A Landau-level droplet of seven bosons at L = 25 with contact repulsion: bounds from smaller clusters

Seven bosons in the plane are restricted to one Landau level, with orbitals of angular momentum 0, 1, 2, … and total angular momentum L = 25, which leaves 860 states. A pair of relative angular momentum m (even) has the energy V_m = 1 at m = 0 and 0 beyond. Bound the least interaction energy E.

Bounds are rounded outwards (lower ones down, upper ones up), the certificate's constant down, and the first term of each S(x) up. Gaps come from the printed numbers.

The energy is Σ V_m n_m, where n_m ≥ 0 is the mean number of pairs with that m, so conditions on the n_m bound it from below. The m of the 21 pairs sum to 7/2 times the part of L that isn't in the centre of mass, so Σ m n_m ≤ 7·25/2 = 87.5, a mean m ≤ 25/6. That allows n₂ = 21, so it gives only E ≥ 0.

The guiding-centre structure factor at wave number √x is a mean square. Averaged over directions, that says S(x) = 3.5 exp(x/2) + Σ n_m L_m(x) ≥ 0, with Laguerre's L_m. With the first term rounded up, that optimum has S(1.5) ≈ 7.41 + 21·(−0.875) ≈ −11.0. Imposing it at 19 points up to x = 5 gives 0.11, at n₀ ≈ 0.116, n₂ ≈ 12.81, n₆ ≈ 2.58, n₈ ≈ 4.27 and n₁₀ ≈ 1.23 (rounded afterwards). The rounded certificate is V_m ≥ 0.3991 − 0.0492 m + 0.15 L_m(0.8) + 0.362 L_m(1) + 0.0889 L_m(2.5) for m = 0, 2, …, 24, so E ≥ 21·0.3991 − 0.0492·87.5 − 0.15·5.23 − 0.362·5.78 − 0.0889·12.22 ≥ 0.11.

Clusters give another bound. Let e_k(M) be the least energy of k particles with angular momentum M. Any k of the seven have the same energy per pair as the whole, and a mean internal M ≤ 25(k − 1)/6, so the lower convex hull of e_k over all M ≤ 25 bounds that energy. Only M near the mean are listed, but the hull also takes in the others, bounded by diagonalization or by the hull for k − 1.
k = 3, mean M ≤ 25/3: the bound on e₃(6) is already 0, so there is no gain.
k = 4, mean M ≤ 25/2: the bound on e₄(12) is already 0, so there is no gain.
k = 5, mean M ≤ 50/3: for M = 12 to 21, e₅ ≥ 1.2296, 1.2296, 1.2296, 0.6294, 0.6294, 0.6294, 0.6294, 0.6294, 0, 0. The hull rests on M = 15 and 20, so E ≥ (21/10)·[(2/3)·0.6294 + (1/3)·0] ≥ 0.88.
k = 6, mean M ≤ 125/6: for M = 16 to 25, e₆ ≥ 2.1429, 2.1429, 1.7095, 1.7095, 1.1409, 1.1409, 1.1409, 1.1409, 0.6185, 0.6185. The hull rests on M = 20 and 24, so E ≥ (21/15)·[(19/24)·1.1409 + (5/24)·0.6185] ≥ 1.44.

From above, the best single configuration, in the orbitals 0² 5⁵ (exponents are occupations), has n₀, n₂, …, n₁₄ ≈ 4.09, 7.62, 4.30, 1.17, 1.37, 2.46, 0, 0 and, from all its unrounded n_m, E ≤ 4.09. Diagonalization gives 2.03, 9.25, 2.68, 3.40, 2.01, 0.90, 0.49, 0.19 and E ≤ 2.03, with one unit of L in the centre of mass.
bound | largest matrix | E ≥ | gap/2.03 | time
pairs | 1 | 0.00 | 100% | –
pairs and S(x) | 1 | 0.11 | 95% | 9 ms
k = 3 | 21 | 0.00 | 100% | 10 ms
k = 4 | 72 | 0.00 | 100% | 20 ms
k = 5 | 221 | 0.88 | 57% | 60 ms
k = 6 | 612 | 1.44 | 29% | 0.3 s

For L = 22 to 27, the best of these methods, rerun at each L, put E in [2.06, 2.60], [1.83, 2.55], [1.59, 2.03], [1.44, 2.03], [1.29, 2.03], [1.14, 1.82].